The ground-state spin of Fe₆Mn as a three-bladed propeller of triangles

Site 1 is Mn³⁺ (s = 2); sites 2…7 are Fe³⁺ (s = 5/2). H = Σ J Sᵢ·Sⱼ over 9 bonds (model values, cm⁻¹):
J = 30 on 1–2, 1–3, 1–4, 1–5, 1–6, 1–7, 2–3, 4–5, 6–7
Without diagonalizing, which total spin from 0 to 17 has the least energy E(S)? M is the total Sᶻ.

Bounds are rounded outwards (lower ones down, upper ones up). Differences and the percentage come from the printed bounds.

Lieb–Mattis fails on the loop 1–2–3–1, with its 3 antiferromagnetic bonds. A best collinear state turns 2, 4, 6 down and frustrates 1–3, 1–5, 1–7, for an energy −1462.5 + 2×450 = −562.5 and |M| = 2.

S(A) sums the spins on the sites A, and a ⊗ b → c gives the sizes of two spins and of their sum. In a coupled state Sᵢ acts as gᵢS(A) (projection theorem), with g = 1 at first. Joining A to B adds the energy K times the product S(A)·S(B), where K = Σ J gᵢgⱼ over the bonds between them:
  S₂ with S₃, 5/2 ⊗ 5/2 → 1: product (2 − 8.75 − 8.75)/2 = −7.75, K = 30, energy −232.5; g scales by 1/2 and 1/2.
  S₄ with S₅, 5/2 ⊗ 5/2 → 1: product (2 − 8.75 − 8.75)/2 = −7.75, K = 30, energy −232.5; g scales by 1/2 and 1/2.
  S₆ with S₇, 5/2 ⊗ 5/2 → 1: product (2 − 8.75 − 8.75)/2 = −7.75, K = 30, energy −232.5; g scales by 1/2 and 1/2.
  S(2,3) with S(6,7), 1 ⊗ 1 → 2: product (6 − 2 − 2)/2 = 1, K = 0, energy 0; g scales by 1/2 and 1/2.
  S(2,3,6,7) with S(4,5), 2 ⊗ 1 → 3: product (12 − 6 − 2)/2 = 2, K = 0, energy 0; g scales by (6 + 2)/12 = 2/3 and 1/3.
  S₁ with S(2…7), 2 ⊗ 3 → 1: product (2 − 6 − 12)/2 = −8, K = 6×30×(1/6) = 30, energy −240.
So min E ≤ −3×232.5 − 240 = −937.5, with S = 1. DMRG finds nothing lower, which leaves E(1) ≤ −937.5. Any sector with a lower bound above that is out.

Split H − 60M into solvable pieces, whose minima add up to a lower bound. M′ is a piece's own M:
  15 S(1,2,3)² − 60M′ is least at spin 1: 15×2 − 60×1 = −30; likewise S(1,4,5)² and S(1,6,7)²
The pieces' fields total 3×60 = 180 on 1; 60 on 2…7. The field in excess on single spins costs at most 120×2 = 240. Subtract the squares' s(s+1) terms, 1057.5. The sum is −3×30 − 240 − 1057.5 = −1387.5, so at M = S, E(S) ≥ −1387.5 + 60S. That reaches −937.5 at S ≈ 7.50, and excludes S ≥ 8.

A moment bound minimizes ⟨H⟩ requiring only ⟨O†O⟩ ≥ 0 for spin polynomials O of a given degree (at degree 3, scalars and vectors on connected sites), and that S² acts as S(S+1) in the moments used. Optimality adds two facts about a sector's lowest state: ⟨[H, Sᵢ·Sⱼ×Sₖ]⟩ = 0, and ⟨[O, [H, O]]⟩ ≥ 0 for O = Σ c Sᵢ·Sⱼ. Certified bounds on E(S) (costs are for S = 1), with a dash where one wasn't run:
S | multiplets | degree 1 (3 moments, <0.1 s) ≥ | degree 2 (20, <0.1 s) ≥ | + optimality (20, <0.1 s) ≥ | + degree 3 (52, 0.2 s) ≥ | trial ≤
0 | 475 | −937.51 | −917.51 | −917.51 | −917.51 | −907.49
1 | 1365 | −996.79 | −938.42 | −938.42 | −937.51 | −937.50
2 | 2085 | −1027.51 | −948.70 | −948.70 | −947.51 | −937.49
3 | 2555 | −1047.21 | −948.86 | −948.86 | −947.51 | −937.49
4 | 2745 | −1056.59 | −938.95 | −938.95 | −937.51 | −937.49
5 | 2675 | −1055.83 | −918.99 | – | – | –
6 | 2400 | −1045.00 | −889.00 | – | – | –
7 | 1995 | −1024.11 | −848.98 | – | – | –
The spins not listed are already excluded.

Degree 1 removes none; degree 2 removes S = 0, 5, 6 and 7; optimality removes none; degree 3 removes none. E(1) is enclosed to 0.01 cm⁻¹ (0.0011% of 937.5). The bounds don't decide among S = 1 to 4. The trial energy for S = 2 is within 0.01 cm⁻¹ of that for 1, and E(2) is enclosed to 10.02.

Uncertified mean ⟨Sᶻᵢ⟩ at M = S = 1 in the last relaxation (trial state in brackets): −1.00 (−1.00) on {1}, 0.33 (0.33) on {2…7}. Over all sites they add up to M, apart from rounding.